Contact forces on a line: energy bounds for ABCD with masses 1 : 3 : 1 : 6

Particles on a continuous line, at zero total momentum, have H = Σpᵢ²/2mᵢ − Σgᵢⱼ δ(xᵢ − xⱼ), with ħ = 1, masses m_A = 1, m_B = 3, m_C = 1 and m_D = 6, and couplings g_AB = 4, g_AC = 1, g_AD = 1, g_BC = 0, g_BD = 4 and g_CD = 2. Bound the bottom E of the spectrum of ABCD, and test its stability.

Bounds given as decimals are rounded outwards (lower ones down, upper ones up), and decimal values of ε down. Percentages come from the printed numbers.

Pairs. If the kinetic energy is shared out as Σaᵢⱼpᵢⱼ², with pᵢⱼ conjugate to xᵢ − xⱼ, each attractive pair contributes at least −g²/4a. With μ the reduced mass, the naive a = 1/(6μ) drops the pairs' overall motion, and Hall and Post's a = (mᵢ + mⱼ)/(2μΣm) does not. Their optimized version also mixes spectators' momenta into each pᵢⱼ (particles are numbered alphabetically). Percentages are gaps to the best upper bound, relative to its size.
The attractive pairs AB, AC, AD, BD and CD get a = (2/9, 1/3, 7/36, 1/12, 7/36) and E ≥ −18 − 3/4 − 9/7 − 48 − 36/7 = −2049/28 (157%), or a = (8/33, 2/11, 49/132, 9/44, 49/132) and E ≥ −33/2 − 11/8 − 33/49 − 176/9 − 132/49 ≥ −40.80 (43%). With p₁₂ = (p₁ − p₂)/2 − (17/59)p₃ − (45/118)p₄, p₁₃ = (p₁ − p₃)/2 + (113/412)p₂ + (27/103)p₄, p₁₄ = (p₁ − p₄)/2 − (45/118)p₂ − (39/118)p₃, p₂₄ = (p₂ − p₄)/2 − (5/28)p₃ and p₃₄ = (p₃ − p₄)/2 − (147/334)p₁ − (79/167)p₂, the shares can be a = (0.5022, 0.2299, 0.1184, 0.2409, 0.4165), rounded down, and E ≥ −30.17 (5.9%).

Orderings. Cut space into the orderings of the particles, and split each contact's g into shares y and y′ for the two orderings that meet there. In one ordering, give the particles numbers u that step up by y from left to right. Completing the squares |∂ᵢΨ + 2mᵢuᵢΨ|², with Σmu shifted to 0, absorbs those shares and leaves the energy ε = −2[Σmu² − (Σmu)²/Σm], so E ≥ min ε. One choice is y = g/2. Another is Barta's, 2mᵢuᵢ = −∂ᵢ ln ψ for ψ = exp(−Σκᵢⱼ|xᵢ − xⱼ|) with κ = μg, and then ε is ψ's local energy. Mirror images are counted together.
Here κ = 3 (AB), 1/2 (AC), 6/7 (AD), 0 (BC), 8 (BD) and 12/7 (CD).
ordering | ε for y = g/2 | 2mu from ψ | its ε
ABCD | −188/11 | −61/14, −5, −17/14, 74/7 | −23.71
ABDC | −476/11 | −61/14, −5, 50/7, 31/14 | −20.37
ACBD | −269/11 | −61/14, −17/14, −5, 74/7 | −23.71
ACDB | −311/11 | −61/14, −17/14, −38/7, 11 | −32.86
ADBC | −245/11 | −61/14, −62/7, 11, 31/14 | −38.65
ADCB | −69/11 | −61/14, −62/7, 31/14, 11 | −38.65
BACD | −542/11 | −11, 23/14, −17/14, 74/7 | −31.57
BADC | −342/11 | −11, 23/14, 50/7, 31/14 | −28.22
BCAD | −53/11 | −11, −31/14, 37/14, 74/7 | −35.43
BDAC | −251/11 | −11, 38/7, 47/14, 31/14 | −30.71
CABD | −641/11 | −31/14, −47/14, −5, 74/7 | −21.57
CBAD | −335/11 | −31/14, −11, 37/14, 74/7 | −35.43
Halving is limited by CABD, where u = (0, 1/2, 5/2, 9/2) and E ≥ −2[281/2 − 35²/11] = −641/11 (105%). Barta's choice is limited by ADBC, and gives E ≥ −38.65 (36%).

Best shares. Maximizing min ε, with y + y′ ≥ g at each contact, is a convex problem, whose solution is rounded here. The last column compares its multipliers with the orderings' probabilities in the best one-term trial state, each rounded so that they add up to 1.
ordering | y | ε | probability
ABCD | 1.639, 0.347, 1.48 | −28.67 | 0.039 / 0.043
ABDC | 1.39, 1.808, 0.52 | −28.68 | 0.176 / 0.196
ACBD | 1.75, −0.347, 1.927 | −28.67 | 0.067 / 0.072
ACDB | 1.37, 0.338, 2.073 | −28.69 | 0.077 / 0.072
ADBC | 1.266, 2.192, −0.54 | −28.69 | 0.175 / 0.150
ADCB | 1.235, 1.662, 0.54 | −28.68 | 0.038 / 0.033
BACD | 2.361, −1.105, 1.364 | −28.70 | 0.019 / 0.017
BADC | 2.61, −0.181, 0.636 | −28.67 | 0.078 / 0.078
BCAD | 0.591, 2.105, −0.235 | −28.66 | 0.014 / 0.013
BDAC | 2.171, 1.181, −0.37 | −28.67 | 0.132 / 0.133
CABD | −0.75, 1.278, 1.829 | −28.69 | 0.117 / 0.133
CBAD | −0.591, 2.722, −0.266 | −28.68 | 0.068 / 0.060
So E ≥ −28.70, and with six decimals in y, E ≥ −28.68 (0.67%, 0.09 s).

Upper bounds. The state exp(−Σ c × gap between neighbours) is continuous if each rate c depends only on the two groups that the gap separates, and an ordering then has weight Π1/c, as does its mirror image.
Barta's ψ has c = 61/14 (A|BCD), 11 (B|ACD), 31/14 (C|ABD), 74/7 (D|ABC), 131/14 (AB|CD), 39/7 (AC|BD) and 185/14 (AD|BC), and the weighted mean of its unrounded ε gives E ≤ −28.19. Rates (4.4, 11, 2.4, 11, 10, 5.9, 13) give −28.35, and a sum of six such terms gives −28.49 (9.5 s).

Result. The same method bounds the fragments, whose energies are the break-up thresholds. For the whole cluster, −28.68 ≤ E ≤ −28.49. The thresholds obey E(ABD) ≥ −25.48, E(BCD) ≥ −17.80, E(BD) + E(AC) ≥ −16.25 and E(CD) + E(AB) ≥ −7.72, and the rest are no lower than the last, so ABCD is stable by at least 3.0.